At which order in the interaction does each density-matrix bound fail? Trioxidane (HOOOH), (8e, 8o)

The model geometry is C2, with these bond lengths in Å: O1–O2, O2–O3 1.40; O1–H1, O3–H2 0.97. Angles: O3–O2–O1 108°, H1–O1–O2 103°. Dihedral: O3–O2–O1–H1 82°. H is the Coulomb Hamiltonian of 8 electrons in the 8 active orbitals of a ¹A CASSCF/def2-SVP solution, with 9 inner orbitals (5 a, 4 b) kept full. The orbitals listed are the canonical Hartree–Fock orbitals of this H. This finite model is defined by its integrals in double precision, and its lower bounds say nothing about the continuum.

Orbitals (C2 labels; main atomic weights):
1 (a): σ(O–H); O1/O3 2p 65%, H 1s 22%
2 (b): σ(O–H); O1/O3 2p 64%, H 1s 24%
3 (a): σ(O–O); O2 2p 49%, O1/O3 2p 43%
4 (b): σ(O–O); O1/O3 2p 55%, O2 2p 39%
5 (a): σ*(O–O); O1/O3 2p 47%, O2 2p 31%
6 (b): σ*(O–O); O2 2p 50%, O1/O3 2p 39%
7 (b): σ*(O–H); H 1s 61%, O1/O3 2p 22%
8 (a): σ*(O–H); H 1s 58%, O1/O3 2p 21%, non-valence 12%

The determinant Φ with occupations |22220000⟩ lies at −225.3529 hartree. E is H's lowest singlet eigenvalue, in millihartree (mEh) from there, and −E will be called the correlation energy. Now let F be Φ's Fock operator and H(λ) = F + λ(H − F), with integrals again in double precision. E(λ) is its lowest singlet eigenvalue minus ⟨Φ|H(λ)|Φ⟩. How do the lower bounds on E(λ)/λ² depend on λ?

Energy bounds are rounded outwards (lower ones down, upper ones up). The gaps and percentages that follow come from the printed numbers.

⟨H⟩ is linear in the one- and two-electron density matrices (the moments), so its minimum under conditions that every state obeys is a lower bound, here certified in interval arithmetic. The minimizing moments are called the optimum. With annihilators a, occupations n = a†a and their total N, ⟨B†B⟩ ≥ 0 for any linear combination B of monomials aa (D), a†a† (Q) or a†a (G). For aaa (T1) or a†aa (T2), the three-electron terms cancel in ⟨B†B + BB†⟩ ≥ 0. The moments are spin-invariant, and obey the sum rules ⟨X(N − 8)⟩ = ⟨XS_z⟩ = 0 for X = 1 or a†a.

The orbital energies are −849, −835, −730, −723, 382, 458, 733, 740 mEh. As λ → 0, E/λ² tends to the MP2 energy. In it, moving electrons i,j → a,b gives −c(x² + y² − xy)/Δ, with the repulsion integrals x = (i,a|j,b) and y = (i,b|j,a), the rise Δ in orbital energies, and c = 1, 2 or 4 orderings of the indices. The largest terms are:
3,4 → 5,6: (3,5|4,6) = −132 and (3,6|4,5) = −72, so −4×(132² + 72² − 132×72)/2293 = −22.9
3,3 → 5,5: (3,5|3,5) = 157, so −157²/2224 = −11.1
4,4 → 6,6: (4,6|4,6) = 158, so −158²/2362 = −10.6
1,2 → 7,8: (1,7|2,8) = −92 and (1,8|2,7) = −91, so −4×(92² + 91² − 92×91)/3157 = −10.6
4,4 → 5,5: (4,5|4,5) = 90, so −90²/2210 = −3.7
1,4 → 5,7: (1,5|4,7) = 1 and (1,7|4,5) = −47, so −4×(1² + 47² + 1×47)/2687 = −3.4
2,4 → 5,8: (2,5|4,8) = −2 and (2,8|4,5) = 44, so −4×(2² + 44² + 2×44)/2680 = −3.0
From unrounded integrals, all terms add up to −109.58 (uncertified).

Bounds on E/λ², from above by the numerically exact full-CI state Ψ, with each gap as a share of that correlation energy. Pauli caps each spin orbital at one electron, and – was not solved.
λ | weight of Φ | upper | D+Pauli | DQ | DG | DQG | DQG+T1 | DQG+T1+T2
1/32 | 0.99996 | −110.441 | −131016 (118530%) | −514 (365%) | −116.08 (5.1%) | −113.91 (3.1%) | −110.764 (0.29%) | –
1/16 | 0.99983 | −111.313 | −65763 (58979%) | −508 (356%) | −117.02 (5.1%) | −114.83 (3.2%) | −111.626 (0.28%) | –
1/8 | 0.9993 | −113.1027 | −33149 (29209%) | −499 (341%) | −118.96 (5.2%) | −116.73 (3.2%) | −113.404 (0.27%) | −113.1038 (0.00097%)
1/4 | 0.9970 | −116.8760 | −16870 (14334%) | −483 (313%) | −123.10 (5.3%) | −120.81 (3.4%) | −117.210 (0.29%) | −116.8832 (0.0062%)
1/2 | 0.9860 | −125.3360 | −8799 (6920%) | −464 (270%) | −132.59 (5.8%) | −130.16 (3.8%) | −125.981 (0.51%) | −125.3903 (0.043%)
1 | 0.923 | −147.632 | −4928 (3238%) | −1341 (808%) | −158.44 (7.3%) | −155.62 (5.4%) | −149.93 (1.6%) | −148.096 (0.31%)
2 | 0.295 | −252.051 | −3093 (1127%) | −2034 (707%) | −268.11 (6.4%) | −265.38 (5.3%) | −256.38 (1.7%) | −253.535 (0.59%)
−1/2 | 0.9916 | −97.5303 | −13428 (13668%) | −684 (601%) | −102.72 (5.3%) | −100.83 (3.4%) | −98.393 (0.88%) | −97.5455 (0.016%)
−1 | 0.973 | −87.8910 | −8140 (9161%) | −3144 (3477%) | −93.46 (6.3%) | −91.72 (4.4%) | −89.814 (2.2%) | −88.0076 (0.13%)
seconds at λ = 1 | – | – | 0.1 | 0.1 | 0.2 | 0.3 | 0.6 | 4.4

If a gap in E goes as λᵖ, then doubling λ multiplies the gap in E/λ² by 2ᵖ⁻².
conditions | λ | p
D+Pauli | 1/32 to 1/16 | 2 + log₂(65651.687/130905.559) = 1.0
DQ | 1/32 to 1/16 | 2 + log₂(396.687/403.559) = 2.0
DG | 1/32 to 1/16 | 2 + log₂(5.707/5.639) = 2.0
DQG | 1/32 to 1/16 | 2 + log₂(3.517/3.469) = 2.0
DQG+T1 | 1/32 to 1/16 | 2 + log₂(0.313/0.323) = 2.0
DQG+T1+T2 | 1/4 to 1/2 | 2 + log₂(0.0543/0.0072) = 4.9
To judge by these couplings: D+Pauli fails already at first order; DQ, DG, DQG and DQG+T1 get the second-order (MP2) term wrong; DQG+T1+T2 has an error that falls much faster than λ².

An eigenvalue is the least value of a condition's mean square over B with coefficients of norm 1. These are uncertified, like the moments below (– if above −10⁻⁵).
λ | 1/8 | 1/4 | 1/2 | 1 | 2 | −1/2 | −1
G at the DQ optimum | −0.015 | −0.055 | −0.20 | −3.0 | −3.0 | −0.33 | −3.0
T1 at the DQG optimum | −0.00009 | −0.00034 | −0.0014 | −0.0063 | −0.057 | −0.0011 | −0.0035
T2 at the DQG optimum | −0.00016 | −0.00057 | −0.0024 | −0.013 | −0.094 | −0.0016 | −0.0056

At λ = 1/4, the DQ optimum violates G, for example on orbitals 1, 2 [σ(O–H)]. Take B₁ = a†₂↑a₁↓ and B₂ = a†₁↑a₂↓.
rounded mean of | Ψ | DQ
B₁†B₁ = n₁↓(1−n₂↑) = n₁↓ − n₁↓n₂↑ | 0.0004 | −0.0009
B₂†B₂ = (1−n₁↑)n₂↓ = n₂↓ − n₁↑n₂↓ | 0.0003 | −0.0009
B₁†B₂ = a†₁↓a₂↑a†₁↑a₂↓ = −a†₁↑a†₁↓a₂↓a₂↑ | −0.0002 | −0.0025
The last column's −0.0009 for B₁ is already impossible, and the cross term makes it worse. For B = B₁ + B₂, ⟨B†B⟩ = −0.0009 − 0.0009 − 2×0.0025 = −0.0068, against 0.0003 in Ψ.

At λ = 1/4, the DQG optimum violates T1, for example on orbitals 4 [σ(O–O)] and 5, 6 [σ*(O–O)]. Take B₁ = a₅↓a₅↑a₄↑ and B₂ = a₆↓a₆↑a₄↑ (braces are anticommutators).
rounded mean of | Ψ | DQG
{B₁†, B₁} = n₄↑n₅↑n₅↓ + (1−n₄↑)(1−n₅↑)(1−n₅↓) = 1 − n₄↑ − n₅↑ − n₅↓ + n₄↑n₅↑ + n₄↑n₅↓ + n₅↑n₅↓ | 0.00089 | 0.00103
{B₂†, B₂} = n₄↑n₆↑n₆↓ + (1−n₄↑)(1−n₆↑)(1−n₆↓) | 0.00038 | 0.00003
{B₁†, B₂} = [n₄↑ + (1−n₄↑)]a†₅↑a†₅↓a₆↓a₆↑ = a†₅↑a†₅↓a₆↓a₆↑ | 0.00041 | 0.00039
In the last column the cross term's size exceeds the Cauchy–Schwarz limit √(0.00103×0.00003) = 0.00018. For B = B₁ − 2B₂, ⟨B†B + BB†⟩ = 0.00103 + 4×0.00003 − 4×0.00039 = −0.00041, against 0.00077 in Ψ.

At λ = 1/4, the DQG optimum violates T2, for example on orbitals 3, 4 [σ(O–O)] and 5, 6 [σ*(O–O)]. Take B₁ = a†₄↓a₅↑a₄↑ and B₂ = a†₃↓a₆↑a₄↑.
rounded mean of | Ψ | DQG
{B₁†, B₁} = n₄↑(1−n₄↓)n₅↑ + (1−n₄↑)n₄↓(1−n₅↑) = n₄↓ − n₄↑n₄↓ + n₄↑n₅↑ − n₄↓n₅↑ | 0.00064 | 0.00020
{B₂†, B₂} = (1−n₃↓)n₄↑n₆↑ + n₃↓(1−n₄↑)(1−n₆↑) | 0.00036 | 0.00000
{B₁†, B₂} = −[n₄↑ + (1−n₄↑)]a†₃↓a†₅↑a₆↑a₄↓ = −a†₃↓a†₅↑a₆↑a₄↓ | −0.00031 | −0.00021
In the last column B₂ has a mean square of about zero, which by Cauchy–Schwarz leaves no room for such a cross term. For B = B₁ + B₂, ⟨B†B + BB†⟩ = 0.00020 + 0.00000 − 2×0.00021 = −0.00022, against 0.00038 in Ψ.

At λ = 2, the DQ optimum violates G, for example on orbitals 2 [σ(O–H)], 4 [σ(O–O)], 5 [σ*(O–O)] and 8 [σ*(O–H)]. Take B₁ = a†₂↑a₈↑ and B₂ = a†₄↑a₅↑.
rounded mean of | Ψ | DQ
B₁†B₁ = (1−n₂↑)n₈↑ = n₈↑ − n₂↑n₈↑ | 0.067 | 0.161
B₂†B₂ = (1−n₄↑)n₅↑ = n₅↑ − n₄↑n₅↑ | 0.137 | 0.119
B₁†B₂ = a†₈↑a₂↑a†₄↑a₅↑ = −a†₄↑a†₈↑a₅↑a₂↑ | 0.014 | −1.011
In the last column the cross term's size exceeds the Cauchy–Schwarz limit √(0.161×0.119) = 0.138. For B = B₁ + B₂, ⟨B†B⟩ = 0.161 + 0.119 − 2×1.011 = −1.742, against 0.232 in Ψ.

At λ = −1, the DG optimum violates Q, for example on orbitals 3, 4 [σ(O–O)] and 5, 6 [σ*(O–O)]. Take B₁ = a†₆↑a†₆↓, B₂ = a†₅↑a†₅↓, B₃ = a†₃↑a†₃↓ and B₄ = a†₄↑a†₄↓.
rounded mean of | Ψ | DG
B₁†B₁ = (1−n₆↑)(1−n₆↓) = 1 − n₆↑ − n₆↓ + n₆↑n₆↓ | 0.9862 | 0.9883
B₂†B₂ = (1−n₅↑)(1−n₅↓) = 1 − n₅↑ − n₅↓ + n₅↑n₅↓ | 0.9846 | 0.9879
B₃†B₃ = (1−n₃↑)(1−n₃↓) = 1 − n₃↑ − n₃↓ + n₃↑n₃↓ | 0.0036 | 0.0065
B₄†B₄ = (1−n₄↑)(1−n₄↓) = 1 − n₄↑ − n₄↓ + n₄↑n₄↓ | 0.0041 | 0.0062
B₁†B₂ = a₆↓a₆↑a†₅↑a†₅↓ = a†₅↑a†₅↓a₆↓a₆↑ | 0.0032 | 0.0028
B₁†B₃ = a₆↓a₆↑a†₃↑a†₃↓ = a†₃↑a†₃↓a₆↓a₆↑ | 0.0187 | 0.0186
B₁†B₄ = a₆↓a₆↑a†₄↑a†₄↓ = a†₄↑a†₄↓a₆↓a₆↑ | 0.0534 | 0.0704
B₂†B₃ = a₅↓a₅↑a†₃↑a†₃↓ = a†₃↑a†₃↓a₅↓a₅↑ | 0.0542 | 0.0707
B₂†B₄ = a₅↓a₅↑a†₄↑a†₄↓ = a†₄↑a†₄↓a₅↓a₅↑ | 0.0294 | 0.0321
B₃†B₄ = a₃↓a₃↑a†₄↑a†₄↓ = a†₄↑a†₄↓a₃↓a₃↑ | 0.0028 | −0.0013
For B = B₁ + B₂ − 7B₃ − 8B₄, the last column gives ⟨B†B⟩ = 0.9883 + 0.9879 + 49×0.0065 + 64×0.0062 + 2×0.0028 − 14×0.0186 − 16×0.0704 − 14×0.0707 − 16×0.0321 − 112×0.0013 = −0.3387, against 0.3842 in Ψ.

The DQ gap is 110 times the DG gap with repulsion (λ = 1), and 549 times it with attraction (λ = −1).